The transverse-field Ising model on an 8-site fragment of the square lattice, at Γ = 0.5

With Pauli matrices on 8 sites, H = C − Γ Σ Xᵢ and C = Σ J ZᵢZⱼ over 9 bonds:
J = 1 on 1–2, 2–3, 2–5, 3–4, 3–6, 4–7, 5–6, 5–8, 6–7
Bound the lowest energy E₀.

Bounds are rounded outwards (lower ones down, upper ones up), and the values g(b) are rounded down before they are summed. Errors come from the printed bounds.

C is least, −9, in 2 configurations, such as {1,3,5,7} down. So −9 − 8×0.5 = −13 ≤ E₀ ≤ −9. Give each site half of its bonds' energy, of size at most ½Σ|J|. Xᵢ anticommutes with that, so E₀ ≥ −2×√(0.5² + 0.5²) − 2×√(0.5² + 1²) − 4×√(0.5² + 1.5²) ≥ −9.975.

No off-diagonal element is positive, so E₀ ≥ min Hψ/ψ over configurations, for any ψ > 0 (Barta). Take ψ = r^(C/2) with r = 0.53. If flipping site i raises C by 2bᵢ, then Hψ/ψ = Σ g(bᵢ) with g(b) = −b/2 − 0.5×0.53ᵇ, which is at least −1.575 at b = 3, −1.141 at 2, −0.765 at 1, −0.5 at 0, −0.444 at −1, −0.78 at −2, −1.859 at −3. The worst configuration at each value of C:
C | configurations | down spins of the worst | Hψ/ψ
−9 | 2 | {1,3,5,7} | 4g(3) + 2g(2) + 2g(1) ≥ −10.112
−7 | 4 | {2,4,6} | 3g(3) + 2g(2) + 2g(1) + g(−1) ≥ −8.981
−5 | 14 | {1,3,5} | 3g(3) + 3g(1) + g(0) + g(−2) ≥ −8.3
−3 | 42 | {1,3,7} | g(3) + 2g(2) + 3g(1) + g(−1) + g(−3) ≥ −8.455
−1 | 66 | {4,6} | g(3) + 2g(2) + g(1) + 3g(−1) + g(−3) ≥ −7.813
1 | 66 | {1,5} | g(3) + 3g(1) + g(−1) + 2g(−2) + g(−3) ≥ −7.733
3 | 42 | {1,4} | g(2) + g(1) + g(0) + 3g(−1) + 2g(−3) ≥ −7.456
5 | 14 | {4} | g(2) + g(0) + 3g(−1) + 3g(−3) ≥ −8.55
7 | 4 | {1} | g(1) + 2g(−1) + 2g(−2) + 3g(−3) ≥ −8.79
9 | 2 | {} | 2g(−1) + 2g(−2) + 4g(−3) ≥ −9.884
So Barta's bound is E₀ ≥ −10.112.

The eigenvector certifies −9.53548 ≤ E₀ ≤ −9.53547. It has mean X ≈ 0.27, and weight ≈ 0.84 on the 2 minima of C. Optimized Barta and Rayleigh bounds, with sizes counted after symmetry, and errors from that upper end relative to the 0.53547 that it gains below −9:
  log ψ ∝ C (1 parameter): −10.100 (105%) and −9.371 (31%)
  a weight per bond (6 parameters): −9.904 (69%) and −9.398 (26%)
  + ZᵢZⱼ at distance 2 (11 parameters): −9.605 (13%) and −9.496 (7.4%)
  + all ZᵢZⱼ (16 parameters): −9.570 (6.4%) and −9.514 (4.0%)
  + any function of each bᵢ (18 parameters): −9.556 (3.8%) and −9.5286 (1.3%)
Minimizing ⟨H⟩ subject only to ⟨O†O⟩ ≥ 0 needs no enumeration. It gives −9.629 (17%; 52 moments) with O spanned by 1 and single Paulis, −9.629 (17%; 91 moments) with bond ZZ too and −9.5385 (0.57%; 420 moments, 0.2 s) with all bond strings.

The two simple lower bounds at other fields, each retuned:
Γ | anticommutation ≥ | r | Barta ≥ | E₀ ≤
0.25 | −9.27 | 0.413 | −9.37 | −9.13
1 | −12.28 | 0.663 | −12.38 | −11.12
3 | −25.83 | 0.8507 | −25.84 | −24.78
10 | −80.58 | 0.9514 | −80.58 | −80.22